A spin glass with unequal bonds on the kagome lattice, repeating every 27 sites

The infinite kagome lattice consists of the integer points (x, y) with x and y not both even, with metric R² = x² + xy + y². Spins σ = ±1 have H = −Σ J σσ′, with bonds on the pairs at R² = 1. The couplings have periods (6,0) and (0,6). A cell's sites are a (1,0), b (3,0), c (5,0), d (0,1), e (1,1), f (2,1), g (3,1), h (4,1), i (5,1), j (1,2), k (3,2), l (5,2), m (0,3), n (1,3), o (2,3), p (3,3), q (4,3), r (5,3), s (1,4), t (3,4), u (5,4), v (0,5), w (1,5), x (2,5), y (3,5), z (4,5), A (5,5). Two letters name a bond, which may cross into the next cell. Unless listed, J = 1.

Sample 1: J = −1 on ae, di, ej, il, jn, ko, op, os; J = −2 on ad, ru; J = 2 on bf, ci, ns, pt, sv, tx; J = −3 on gk; J = 3 on bz, fj, lq, mn, mu, no, vA, zA.
Sample 2: J = −1 on ae, dl, ej, fj, il, vw; J = −2 on hk; J = 2 on ax, by, cA, ef, gk, jn, op, pq, pt, qt, vA; J = −3 on jm, ko; J = 3 on aw, bf, mn, mr, no, ns, uA, zA.
Sample 3: J = −1 on ad, bg, ci, fj, lq; J = −2 on ej, ru; J = 2 on bz, de, gh, hk, lr, pt; J = −3 on il, ty; J = 3 on cv, di, ef, gk, hi, mn, mr, no, op, os, tx, uz, uA, yz.
Sample 4: J = −1 on aw, cA, fg, il, kp, mu, uz; J = −2 on gh; J = 2 on bf, bg, jm, vw, xy, zA; J = −3 on ch, pq; J = 3 on ax, ci, ko, lq, op, qr, tx, uA, wx.

Bound each sample's ground-state energy per cell, E₀, over all configurations of the infinite lattice.

Per cell, E = −S + 2W, where S is the sum of the strengths |J|, and W is that sum over the broken (positive) terms. A loop with a negative product of J is frustrated: it must break a bond. If such loops are weighted so that those through each term add to at most its strength, their total weight is at most W. Those tried here repeat no letter, and loops must close in the infinite lattice.

Sample 1 has S = 80. Its shortest candidates have 3 terms (efj, ghk, jmn, mru, nos), and the best weights give W ≥ 5. Breaking ef, gh, jm, mr, os in every cell would pay for these, but gives fgkonj no break. Allowing up to 6, 7, 8 terms (10, 35, 97 candidates) gives 6, 29/4, 8.
The certificate puts weight 1 on ghk; 1/2 on efj, jmn, mru, nos, aefbyx, dejmrl, fgkonj, bytqruz, mnosvAu, awsnoptx, konswxtp, lqptyzur, noptxwvs, qruAzyxt. So E₀ ≥ −80 + 2·8 = −64.
Setting σ = +1 only on d, e, k, l, p, q, r breaks ef, hk, jn, mr, os, pt, qt, so W = 8 and E₀ = −64. The shortest loops proved 63% of W.

Sample 2 has S = 86. Its shortest candidates have 3 terms (ade, ghk, jmn, kop, svw), and the best weights give W ≥ 6. Breaking ad, gh, jn, kp, sv in every cell would pay for these, but gives aefbyx no break. Allowing up to 6, 7 terms (8, 31 candidates) gives 7, 8.
The certificate puts weight 2 on jmn; 1 on ade, ghk, kop, svw, fgkonmj, hilqpok. So E₀ ≥ −86 + 2·8 = −70.
Setting σ = −1 only on a, b, c, d, e, f, g, h, i, k, and reversing all spins with each step of (0,6), breaks ae, hk, jm, kp, vw, so W = 8 and E₀ = −70. The shortest loops proved 75% of W.

Sample 3 has S = 94. Its shortest candidates have 3 terms (ade, bfg, chi, dil, lqr, mru, txy), and the best weights give W ≥ 7. Breaking ad, bf, ch, dl, lq, mu, xy in every cell would pay for these, but gives fgkonj no break. Allowing up to 6, 7 terms (10, 35 candidates) gives 7, 8.
The certificate puts weight 1 on ade, bfg, chi, dil, lqr, mru, txy, mnsvAur. So E₀ ≥ −94 + 2·8 = −78.
Setting σ = +1 only on b, c, d, e, f, l, r, u, y, z, A, and reversing all spins with each step of (6,0), breaks ae, ch, dl, fg, qr, ru, xy, so W = 8 and E₀ = −78. The shortest loops proved 88% of W.

Sample 4 has S = 83. Its shortest candidates have 3 terms (awx, bfg, chi, cvA, dil, ghk, kop, mru, pqt, uzA), and the best weights give W ≥ 10. Breaking aw, cv, di, fg, gk, hi, kp, mr, pt, uz in every cell would pay for these, but gives bghcAz no break. Allowing up to 6, 7, 8, 9, 10 terms (16, 36, 106, 202, 276 candidates) gives 10, 10, 21/2, 21/2, 11.
The certificate puts weight 1 on awx, bfg, chi, kop, uzA; 1/2 on cvA, ghk, mru, pqt, bghcAz, mnsvAu, dejmrli, opqtxws, adlicvwx, bfjnokhg, pqruAzyt, chgkopqldi. So E₀ ≥ −83 + 2·11 = −61.
Setting σ = +1 only on h, l, q, r, u, A breaks aw, dl, fg, hi, hk, kp, mr, qt, vA, zA, so W = 11 and E₀ = −61. The shortest loops proved 91% of W.

All this took 0.5 s, with the cell's loops already listed.